The order of levels in a Coulomb-plus-quadratic potential in two dimensions

(a) A particle in two dimensions has H = −∇² + V with V = r² + 4/r (ħ²/2m = 1). Let E(n, ℓ) be the level with n radial nodes and angular momentum ℓ ≥ 0. Place E(1, 1) among the nodeless levels E(0, ℓ).
(b) As in (a), with V = r² + 6/r.

Bounds are rounded outwards (lower ones down, upper ones up). Percentages come from the rounded numbers as printed.

(a) Sector ℓ = 1. Writing ψ = re^(iθ)f(r) makes f a radial function in 4 dimensions, with ∇²f = f″ + 3f′/r and weight r³. Let ξ = P exp(−∫W dr) have one node. States that vanish at ξ's node form a subspace of codimension one, on which Barta's argument works on each side, so E(1, 1) ≥ inf U with U = Hξ/ξ = V + div W − W² + (2WP′ − ∇²P)/P and div W = W′ + 3W/r. W is chosen to cancel the pole, and primes mean d/dr. Take P = r − 3/2 and W = r − 1/2. Then
  2WP′ − ∇²P = 2r − 1 − 3/r = (2 + 2/r)(r − 3/2)
  V + div W − W² = r + 15/4 + 5/(2r)
  U = r + 23/4 + 9/(2r)
  r(U − 679/68) = r² − 72r/17 + 9/2 = (r − 36/17)² + 9/578 ≥ 0
so E(1, 1) ≥ 679/68 > 9.98.

Take φ = r³ e^(−3r) and the orthogonal χ = (r − 5/3)φ. Matrix elements are taken as (g, Hh) = ∫(g′h′ + Vgh). Averaging over the normalized φ², ⟨rⁿ⁺¹⟩/⟨rⁿ⟩ = (n + 10)/6, so ⟨1/r²⟩ = 1/2, ⟨1/r⟩ = 2/3, ⟨r⟩ = 5/3, ⟨r²⟩ = 55/18, ⟨r³⟩ = 55/9 and ⟨r⁴⟩ = 715/54. Then
  (φ, Hφ) = ⟨r² + 9 − 14/r + 9/r²⟩ = 55/18 + 9 − 28/3 + 9/2 = 65/9
  (φ, Hχ) = ⟨r³ − 5r²/3 + 9r − 32 + 106/(3r) − 15/r²⟩ = 55/9 − 275/54 + 15 − 32 + 212/9 − 15/2 = 2/27
  (χ, Hχ) = ⟨r⁴ − 10r³/3 + 106r²/9 − 50r + 293/3 − 710/(9r) + 25/r²⟩ = 715/54 − 550/27 + 2915/81 − 250/3 + 293/3 − 1420/27 + 25/2 = 251/81
  ‖χ‖² = ⟨r² − 10r/3 + 25/9⟩ = 55/18 − 50/9 + 25/9 = 5/18
The Ritz values solve (E − 65/9)(E − 502/45) = 8/405, so E(0, 1) ≤ 827/90 − √((59/30)² + 8/405) < 7.22 and E(1, 1) ≤ 827/90 + √((59/30)² + 8/405) < 11.17.

Sector ℓ = 2, where ψ = r²f(r) times a harmonic and the weight is r⁵. The state f = e^(−a²r²/2) has ⟨rⁿ⁺²⟩/⟨rⁿ⟩ = (n + 6)/(2a²) and ⟨r⟩ = 15√π/(16a), and kinetic energy 3a². So ⟨H⟩ = 3a² + 3/a² + 3√π·a/2, which has a minimum near a = 0.905, and a = 7/8 gives E(0, 2) ≤ 147/64 + 192/49 + 21√π/16 < 8.55.

Sector ℓ = 4, where ψ = r⁴f(r) times a harmonic and the weight is r⁹. Here H ≥ inf U with U = V + div W − W² and div W = W′ + 9W/r. For W = 7r/8,
  div W = 35/4 and W² = 49r²/64
  U = 15r²/64 + 35/4 + 4/r
  r(U − 35/3) = 15r³/64 − 35r/12 + 4 = (r − 2)²(15r/64 + 335/384) + (25/384)(r − 14/5)² ≥ 0
so E(0, 4) ≥ 35/3 > 11.66.

So E(0, 2) < E(1, 1) < E(0, 4), with 9.98 ≤ E(1, 1) ≤ 11.17, a width of 32% of its numerical height above E(0, 1). These bounds don't place E(0, 3). Numerically (uncertified), E(1, 1) ≈ 10.861, E(0, 1) ≈ 7.125, E(0, 2) ≈ 8.499, E(0, 3) ≈ 10.133 and E(0, 4) ≈ 11.889.

(b) Sector ℓ = 1. Writing ψ = re^(iθ)f(r) makes f a radial function in 4 dimensions, with ∇²f = f″ + 3f′/r and weight r³. Take P = r − 7/4 and W = r − 25/28. Then
  2WP′ − ∇²P = 2r − 25/14 − 3/r = (2 + 12/(7r))(r − 7/4)
  V + div W − W² = 25r/14 + 2511/784 + 93/(28r)
  U = 25r/14 + 4079/784 + 141/(28r)
  r(U − 89/8) = 25r²/14 − 4643r/784 + 141/28 = (25/14)(r − 5/3)² + 71r/2352 + 19/252 ≥ 0
so E(1, 1) ≥ 89/8 = 11.125.

Take φ = r^(9/2) e^(−7r/2) and the orthogonal χ = (r − 13/7)φ. Averaging over the normalized φ², ⟨rⁿ⁺¹⟩/⟨rⁿ⟩ = (n + 13)/7, so ⟨1/r²⟩ = 49/132, ⟨1/r⟩ = 7/12, ⟨r⟩ = 13/7, ⟨r²⟩ = 26/7, ⟨r³⟩ = 390/49 and ⟨r⁴⟩ = 6240/343. Then
  (φ, Hφ) = ⟨r² + 49/4 − 51/(2r) + 81/(4r²)⟩ = 26/7 + 49/4 − 119/8 + 1323/176 = 10603/1232
  (φ, Hχ) = ⟨r³ − 13r²/7 + 49r/4 − 207/4 + 2019/(28r) − 1053/(28r²)⟩ = 390/49 − 338/49 + 91/4 − 207/4 + 673/16 − 2457/176 = 705/4312
  (χ, Hχ) = ⟨r⁴ − 26r³/7 + 3077r²/196 − 78r + 2523/14 − 8814/(49r) + 13689/(196r²)⟩ = 6240/343 − 10140/343 + 40001/686 − 1014/7 + 2523/14 − 1469/14 + 4563/176 = 198909/60368
  ‖χ‖² = ⟨r² − 26r/7 + 169/49⟩ = 26/7 − 338/49 + 169/49 = 13/49
The Ritz values solve (E − 10603/1232)(E − 198909/16016) = 497025/4932928, so E(0, 1) ≤ 84187/8008 − √((30535/16016)² + 497025/4932928) < 8.581 and E(1, 1) ≤ 84187/8008 + √((30535/16016)² + 497025/4932928) < 12.446.

Sector ℓ = 2, where ψ = r²f(r) times a harmonic and the weight is r⁵. The state f = e^(−a²r²/2) has ⟨rⁿ⁺²⟩/⟨rⁿ⟩ = (n + 6)/(2a²) and ⟨r⟩ = 15√π/(16a), and kinetic energy 3a². So ⟨H⟩ = 3a² + 3/a² + 9√π·a/4, which has a minimum near a = 0.867, and a = 5/6 gives E(0, 2) ≤ 25/12 + 108/25 + 15√π/8 < 9.727.

Sector ℓ = 4, where ψ = r⁴f(r) times a harmonic and the weight is r⁹. Here H ≥ inf U with U = V + div W − W² and div W = W′ + 9W/r. For W = 5r/6,
  div W = 25/3 and W² = 25r²/36
  U = 11r²/36 + 25/3 + 6/r
  r(U − 25/2) = 11r³/36 − 25r/6 + 6 = (r − 2)²(11r/36 + 2/9) + (r − 9/4)² + 7/144 ≥ 0
so E(0, 4) ≥ 25/2 = 12.5.

So E(0, 2) < E(1, 1) < E(0, 4), with 11.125 ≤ E(1, 1) ≤ 12.446, a width of 36% of its numerical height above E(0, 1). These bounds don't place E(0, 3). Numerically (uncertified), E(1, 1) ≈ 12.1368, E(0, 1) ≈ 8.4599, E(0, 2) ≈ 9.6480, E(0, 3) ≈ 11.1440 and E(0, 4) ≈ 12.7978.